A one-dimensional mixture of three Bose gases with contact repulsion

Spinless particles fill an infinite line, with ħ = 1, total density 1 and pair potentials λc δ(x − x′). We bound the ground-state energy per particle, E, at λ = 0.05, 0.2, 1 and 2.

Species | Density | Mass | c with A | c with B | c with C
A (boson) | 0.1 | 1 | 4 | 1 | 1
B (boson) | 0.7 | 1 | 1 | 2 | 1
C (boson) | 0.2 | 1 | 1 | 1 | 3

Bounds on E and e(γ) are rounded outwards (lower ones down, upper ones up). Gaps come from the printed numbers.

A Lieb–Liniger gas of density n, inverse mass μ and coupling g has the energy density μn³e(γ)/2, with γ = g/(μn). Here e rises from γ at weak coupling to π²/3, and is enclosed from its integral equation, at the unrounded γ. The lowest state of any symmetry is bosonic, so this is a lower bound for any set of species that share μ and g. Split H into such pieces, where the μ's of those that hold a species add to at most its 1/mass, and the g's of those that hold a pair to at most its λc. The pieces' energies add to a lower bound.

λ | Piece | n | μ | g | γ | e(γ) ≥ | Energy
0.05 | ABC | 1 | 0.52 | 0.05 | 0.0962 | 0.084098 | 0.021865
0.05 | A | 0.1 | 0.48 | 0.15 | 3.13 | 1.3843 | 0.000332
0.05 | B | 0.7 | 0.48 | 0.05 | 0.149 | 0.12587 | 0.010362
0.05 | C | 0.2 | 0.48 | 0.1 | 1.04 | 0.65937 | 0.001266
So E ≥ 0.03382.
0.2 | ABC | 1 | 0.55 | 0.2 | 0.364 | 0.2790 | 0.07673
0.2 | A | 0.1 | 0.45 | 0.6 | 13.3 | 2.501 | 0.00056
0.2 | B | 0.7 | 0.45 | 0.2 | 0.635 | 0.4459 | 0.03441
0.2 | C | 0.2 | 0.45 | 0.4 | 4.44 | 1.671 | 0.00301
So E ≥ 0.1147.
1 | ABC | 1 | 0.62 | 1 | 1.61 | 0.9074 | 0.2813
1 | A | 0.1 | 0.38 | 3 | 78.9 | 3.129 | 0.0006
1 | B | 0.7 | 0.38 | 1 | 3.76 | 1.533 | 0.0999
1 | C | 0.2 | 0.38 | 2 | 26.3 | 2.844 | 0.0043
So E ≥ 0.386.
2 | ABC | 1 | 0.69 | 2 | 2.90 | 1.325 | 0.4571
2 | A | 0.1 | 0.31 | 6 | 194 | 3.222 | 0.0005
2 | B | 0.7 | 0.31 | 2 | 9.22 | 2.252 | 0.1197
2 | C | 0.2 | 0.31 | 4 | 64.5 | 3.095 | 0.0038
So E ≥ 0.581.

From above, a group of species shares one Lieb–Liniger wavefunction, with μ averaged over its particles and g over its pairs. Groups that overlap are independent, and add the mean field λc n n′ for each two of their species.

λ | Group | n | μ | g | γ | e(γ) ≤ | Energy
0.05 | A | 0.1 | 1 | 0.2 | 2.00 | 1.051 | 0.000526
0.05 | B | 0.7 | 1 | 0.1 | 0.143 | 0.1213 | 0.020803
0.05 | C | 0.2 | 1 | 0.15 | 0.750 | 0.5103 | 0.002041
Mean field adds 0.011500, so E ≤ 0.03487.
0.2 | A | 0.1 | 1 | 0.8 | 8.00 | 2.147 | 0.00107
0.2 | B | 0.7 | 1 | 0.4 | 0.571 | 0.4091 | 0.07016
0.2 | C | 0.2 | 1 | 0.6 | 3.00 | 1.353 | 0.00541
Mean field adds 0.04600, so E ≤ 0.1227.
1 | ABC | 1 | 1 | 1.6 | 1.60 | 0.9024 | 0.4512
So E ≤ 0.452.
2 | ABC | 1 | 1 | 3.2 | 3.20 | 1.404 | 0.7020
So E ≤ 0.702.

Method | λ = 0.05 | λ = 0.2 | λ = 1 | λ = 2
E ≥, pieces of one species (0.03 s per λ) | 0.02336 | 0.0766 | 0.237 | 0.335
E ≥, pieces of up to two species (0.05 s) | 0.03366 | 0.1134 | 0.373 | 0.548
E ≥, pieces of up to three species (0.06 s) | 0.03382 | 0.1147 | 0.386 | 0.581
E ≤, all independent | 0.03487 | 0.1227 | 0.468 | 0.796
E ≤, one group | 0.03541 | 0.1249 | 0.452 | 0.702
E ≤, all apart | 0.05064 | 0.1730 | 0.576 | 0.849
E ≤, best grouping | 0.03487 | 0.1227 | 0.452 | 0.702
best gap/upper bound | 3.0% | 6.5% | 15% | 17%